The Neumann gap of a nonomino

· · A ·
B C D ·
E F G H
· · I ·

With ∂ψ/∂n = 0 on the boundary of these 9 unit squares, the continuum −∇² has λ₁ = 0. Bound λ₂. How good are the upper bounds from its area and moments?

Bounds are rounded outwards (lower ones down, upper ones up). Widths and ratios come from the printed bounds.

Let m be the mean of ψ on a square. Over adjacent pairs, Σ(m − m′)² ≤ ∫|∇ψ|², and the variance within the squares is at most ∫|∇ψ|²/π². Adding the variances between and within them gives 1/λ₂ ≤ 1/a + 1/π², where a is the gap of the squares' graph Laplacian.

Dropping BE and CF leaves a tree. Join every pair of squares by its path. By Cauchy–Schwarz, 9/a is at most the largest total length of the paths through one link.

link | smaller side | sizes | each side's summed distances to it | total length
DG | ABCD | 4, 5 | 4, 5 | 4×5 + 5×4 + 4×5 = 60
CD | BC | 2, 7 | 1, 11 | 2×7 + 7×1 + 2×11 = 43
FG | EF | 2, 7 | 1, 10 | 2×7 + 7×1 + 2×10 = 41
BC | B | 1, 8 | 0, 18 | 8 + 18 = 26
EF | E | 1, 8 | 0, 17 | 8 + 17 = 25
AD | A | 1, 8 | 0, 13 | 8 + 13 = 21
GH | H | 1, 8 | 0, 12 | 8 + 12 = 20
GI | I | 1, 8 | 0, 12 | 8 + 12 = 20

So a ≥ 3/20 and λ₂ ≥ 0.147. The full Laplacian has the diagonal (1, 2, 3, 3, 2, 3, 4, 1, 1). With 0.518 taken off it, the pivots are 0.482, 1.48, 1.81, −0.146, 1.51, 4.02, 4.16, 0.242, 0.0032. Only D's is negative, so a > 0.518 and λ₂ ≥ 0.492. From above, try a bilinear ψ with these corner values:

  ·   ·  −1  −1   ·
−20 −14  −2   1   ·
−19 −13   0  12  22
−19 −12   8  17  21
  ·   ·  20  18   ·

Summed from A to I, ∫|∇ψ|² = (24 + 222 + 952 + 672 + 256 + 1804 + 924 + 354 + 448)/6 = 2828/3, ∫ψ² = (30 + 9912 + 2368 + 588 + 9058 + 1540 + 3540 + 11832 + 9124)/36 = 11998/9 and ∫ψ = 5/4. Without its mean, ψ gives λ₂ ≤ 0.708. On triangles of diameter h, Crouzeix–Raviart elements with Liu's correction, and conforming linear ones, give these lower and upper bounds:

h | edges | lower | upper | width/upper | time
1 | 62 | 0.548 | 0.710 | 23% | 5 ms
1/2 | 232 | 0.597 | 0.656 | 9.0% | 10 ms
1/4 | 896 | 0.614 | 0.637 | 3.6% | 20 ms
1/8 | 3520 | 0.6214 | 0.6298 | 1.3% | 0.1 s (also bounding λ₃ to λ₆)

From the picture's lower left corner, the centroid is (35/18, 35/18), the variances of x and y are 323/324 and 251/324, and their covariance is −7/81. So 3x − y, less its mean, gives λ₂ ≤ 0.975, which is 1.5 times the table's 0.6298. The disc of equal area (Szegő–Weinberger) gives 1.8412²π/9 ≤ 1.19, or 1.9 times.